Is there a complete gap above band 1 of a centred rectangular lattice with plane group cm?

An atom in the infinite continuum has H = −∇² + V with

V = −4 cos x sin y + 2 cos 2x sin 2y.

The coordinates are the phases bᵢ·r of the conventional cell's reciprocal basis, so ∇² = ∂x² + 1.5∂y², with energies in units of ħ²b₁²/2m. Reciprocal vectors G = (h, j) have integer entries with h + j even, and |G|² = h² + 1.5j². Bound Δ = min E₂(k) − max E₁(k), over the whole Brillouin zone of the primitive cell.

Bounds are rounded outwards (lower ones down, upper ones up), and squared distances are rounded up. Percentages and bounds on Δ come from the printed numbers, unless marked “before rounding” or “by slope”.

Term by term V ≥ −(4×1 + 2×1) = −6, and subdividing the cell proves V ≥ v = −5.2. Treated as separate oscillators (uncertified), the wells give Δ ≈ 4.6.

well at (in units of π) | per primitive cell | V | curvatures κ | quanta √(2κ) | lowest level
(0, 2/3) | 1 | −5.20 | 10.4, 15.6 | 4.56, 5.59 | −0.13

Symmetry and time reversal leave 1/4 of the zone, a quadrilateral with corners Γ = (0, 0), (1, 0), (1, 1/6) and (0, 5/6), where |k|² ≤ 25/24. Plane waves up to a cutoff give upper bounds. On the rest H(k) ≥ d(G) = (|G| − |k|max)² − 5.2. If every d exceeds 1.4, subtracting Σ V|G⟩⟨G|V/(d − 1.4) over them (Schur) gives a lower matrix, whose levels below 1.4 are lower bounds at every k. Where a coarse search puts the edges, the two matrices give:

G² up to | waves | least d | E₁ at (1, 0) | E₂ at (1, 0)
6 | 9 | (√10 − 1.02)² − 5.2 ≈ −0.6 | ≤ −0.98, no lower bound | ≤ 0.75, no lower bound
16 | 23 | (√22 − 1.02)² − 5.2 ≈ 8.3 | [−1.277, −1.222] | [0.431, 0.476]
38.5 | 51 | (√40 − 1.02)² − 5.2 ≈ 22.9 | [−1.24609, −1.24572] | [0.45465, 0.45482]
74.5 | 99 | (√82.5 − 1.02)² − 5.2 ≈ 59.8 | [−1.24596, −1.24595] | [0.45470, 0.45471]

With 99 waves, the symmetry points and corners show that Δ ≤ 0.46 + 1.25 = 1.71:

k | levels for V = 0 | E₁ | E₂
Γ | 0, 5/2 (×4) | [−1.45, −1.44] | [1.29, 1.30]
(1/2, 1/2) | 5/8 (×2) | [−1.35, −1.34] | [0.57, 0.58]
(1, 0) | 1 (×2) | [−1.25, −1.24] | [0.45, 0.46]
(1, 1/6) | 25/24 (×3) | [−1.26, −1.25] | [0.48, 0.49]

In between, use that H(k) − |k|² is affine in k. Cut the domain into six cells and freeze the lowest state of each centre. Its energy is at least E₁ and convex in k, so the corners prove E₁ ≤ −1.04, as the worst cell keeps the better bound that the same test gave on a larger cell, from which it was cut:

corners | top Ritz value there | bound kept from a larger cell
Γ, (1/2, 1/12), (1/2, 1/2) | −1.31, −1.32, −1.15 | –
Γ, (1/2, 1/2), (0, 5/12) | −1.31, −1.15, −1.33 | –
Γ, (1, 0), (1/2, 1/12) | −1.25, −0.94, −1.34 | −1.04 on Γ, (1, 0), (1, 1/6)
(0, 5/12), (1/2, 1/2), (0, 5/6) | −1.29, −1.23, −1.13 | –
(1/2, 1/12), (1, 0), (1, 1/6) | −1.21, −1.19, −1.20 | –
(1/2, 1/12), (1, 1/6), (1/2, 1/2) | −1.26, −1.11, −1.24 | –

For E₂, cut the domain afresh, and in each cell add to the lower matrix a large multiple of the projector on the centre's lowest state. That has rank one, so the least eigenvalue μ is still at most E₂. For any point c, μ − |k − c|² is concave in k, so its least value at the corners bounds the whole cell. With rounded entries this gives E₂ ≥ 0.31:

corners | μ there | c | squared distance to c | least difference
Γ, (1/2, 0), (1/2, 1/12) | 1.24, 0.76, 0.73 | (1/2, 1/12) | 0.27, 0.02, 0 | 0.73
Γ, (1/2, 1/12), (1/2, 1/2) | 1.23, 0.75, 0.43 | (1/2, 1/2) | 0.63, 0.27, 0 | 0.43
Γ, (1/2, 1/2), (0, 5/6) | 1.24, 0.47, 0.46 | (0.24, 0.67) | 0.74, 0.12, 0.10 | 0.35
(1/2, 0), (1, 0), (1/2, 1/12) | 0.75, 0.31, 0.73 | (1, 0) | 0.25, 0, 0.27 | 0.31
(1/2, 1/12), (1, 0), (1, 1/6) | 0.63, 0.41, 0.44 | (0.97, 0.02) | 0.23, 0.01, 0.04 | 0.40
(1/2, 1/12), (1, 1/6), (1/2, 1/2) | 0.70, 0.36, 0.57 | (0.88, 0.25) | 0.19, 0.03, 0.24 | 0.33

Conversely, E₁ ≥ −1.2459579 at (1, 0) and E₂ ≤ 0.4547064 there too, so Δ ≤ 1.7006643. The slack is the distance to that, as a share of its size. Now bisect the worst cell repeatedly, each half keeping its parent's bound if that is better. Here the corner values and distances aren't rounded. For comparison, the last column uses only that √(E + 5.2) has slope at most 1 in k, with at least as many cells.

cells | max E₁ ≤ | min E₂ ≥ | Δ ≥ | slack | time | Δ ≥, by slope
2 + 2 | −0.82 | −0.15 | 0.67 | 61% | 31 ms | −4.04
6 + 6 | −1.04 | 0.31 | 1.35 | 21% | 0.1 s | −2.29
24 + 24 | −1.227 | 0.449 | 1.676 | 1.5% | 0.5 s | 0.05
100 + 100 | −1.2459560 | 0.4547061 | 1.7006621 | 0.00013% | 2.2 s | 1.02

So 1.7006621 ≤ Δ ≤ 1.7006643, and the gap is complete. Before rounding, the cutoff's uncertainty in the two levels behind the upper bound makes up 12% of this interval. Discarding the cells whose bounds rule them out puts the maximum within 0.012 of (1, 0) and the minimum within 0.0008 of (1, 0), up to symmetry. The oscillator estimate is about 2.7 times the gap.

The same proof at other depths gives:

V scaled by | max E₁ | min E₂ | Δ
0.25 | [0.65, 0.66] | [0.79, 0.81] | [0.13, 0.16]
0.5 | [0.08, 0.10] | [0.84, 0.85] | [0.74, 0.77]
0.75 | [−0.56, −0.54] | [0.68, 0.69] | [1.22, 1.25]
1 | [−1.2459579, −1.2459560] | [0.4547061, 0.4547064] | [1.7006621, 1.7006643]